Relaxation rate of a birth–death process with stimulated and spontaneous emission

A count n = 0, 1, 2, … rises by one at rate b(n) = 4(n + 1) (stimulated and spontaneous emission) and falls by one at rate d(n) = 4n + 0.2n(n − 1) (decay + pairwise competition). Bound the generator's gap Δ, with no cut-off on n.

Bounds are rounded outwards (lower ones down, upper ones up), and the constant B in Hardy's inequality is rounded up. Percentages come from the printed bounds.

For any observable f, the differences f(n+1) − f(n) decay under a tridiagonal matrix whose row n is −d(n), a(n) = b(n) + d(n+1), −b(n+1). Constants drop out, so its lowest level is Δ. A positive trial vector with successive ratios v(n) gives Chen's Barta-type bound Δ ≥ inf κ(n), κ = a(n) − d(n)/v(n−1) − b(n+1)v(n).
With v = 1, κ = 0.4n, and runs 0, 0.4, 0.8, 1.2, 1.6, 2, …. Its least value is at n = 0, and gives no bound.

From π(n+1)/π(n) = b(n)/d(n+1), the equilibrium π runs 0.1436, 0.1436, 0.1368, 0.1243, 0.1081, 0.0901, 0.0721, 0.0554, 0.0411, 0.0293, 0.0202, 0.0135, 0.0087, 0.0054, 0.0033, …, with median 3. Hardy's inequality gives Δ ≥ 1/(4B), where B is the largest product of a tail's probability and the resistance Σ1/(πb) between it and the median. From the unrounded π, the largest on each side are 0.1436 × 3.220 for n ≤ 0 and 0.2534 × 1.428 for n ≥ 6. So Δ ≥ 1/(4 × 0.463) ≥ 0.539.

To force κ ≥ x, take p(n) = b(n+1)v(n) from the pivots p(n) = a(n) − x − b(n)d(n)/p(n−1):
n | b | d | a | p at x = 1.65, rounded down | at 1.67, up
0 | 4 | 0 | 8 | 6.35 | 6.33
1 | 8 | 4 | 16.4 | 9.71 | 9.675
2 | 12 | 8.4 | 25.2 | 13.16 | 13.12
3 | 16 | 13.2 | 34.4 | 16.7 | 16.64
4 | 20 | 18.4 | 44 | 20.31 | 20.22
5 | 24 | 24 | 54 | 23.98 | 23.85
6 | 28 | 30 | 64.4 | 27.72 | 27.51
7 | 32 | 36.4 | 75.2 | 31.52 | 31.19
8 | 36 | 43.2 | 86.4 | 35.4 | 34.87
9 | 40 | 50.4 | 98 | 39.4 | 38.52
10 | 44 | 58 | 110 | 43.57 | 42.08
11 | 48 | 66 | 122.4 | 48.03 | 45.45
12 | 52 | 74.4 | 135.2 | 53 | 48.41
13 | 56 | 83.2 | 148.4 | 58.84 | 50.49
14 | 60 | 92.4 | 162 | 66.12 | 50.53
15 | 64 | 102 | 176 | – | 45.14
16 | 68 | 112 | 190.4 | – | 20.02
17 | 72 | 122.4 | 205.2 | – | −236.6
As p(14) ≥ b(15), continue with v = 1. Then κ(15 + j) − 1.65 ≥ 0.4j + 4.35 ≥ 0, so Δ ≥ 1.65. The pivot −236.6 shows that a finite block has a level at or below 1.67, so Δ ≤ 1.67.

The same two tests, with x optimized:
pivots kept | tail v | Δ ≥ | Δ ≤ | width over the best upper bound | seconds
4 | 1 | 0.751 | 3.18 | 146% | 0.03
7 | 1 | 1.30 | 2.19 | 54% | 0.02
11 | 1 | 1.605 | 1.78 | 11% | 0.03
15 | 1 | 1.6561 | 1.679 | 1.4% | 0.03
19 | 1 | 1.66096 | 1.6629 | 0.12% | 0.03
22 | 1 | 1.66125 | 1.66148 | 0.014% | 0.03
26 | 1 | 1.66128 | 1.66130 | 0.0012% | 0.03

So 1.66128 ≤ Δ ≤ 1.66130, a width of 0.0012% of the upper bound. Hardy reaches 32% of that bound. The test function n has ⟨b⟩/Var n ≈ 18.9/9.83, about 1.16 times that bound (uncertified).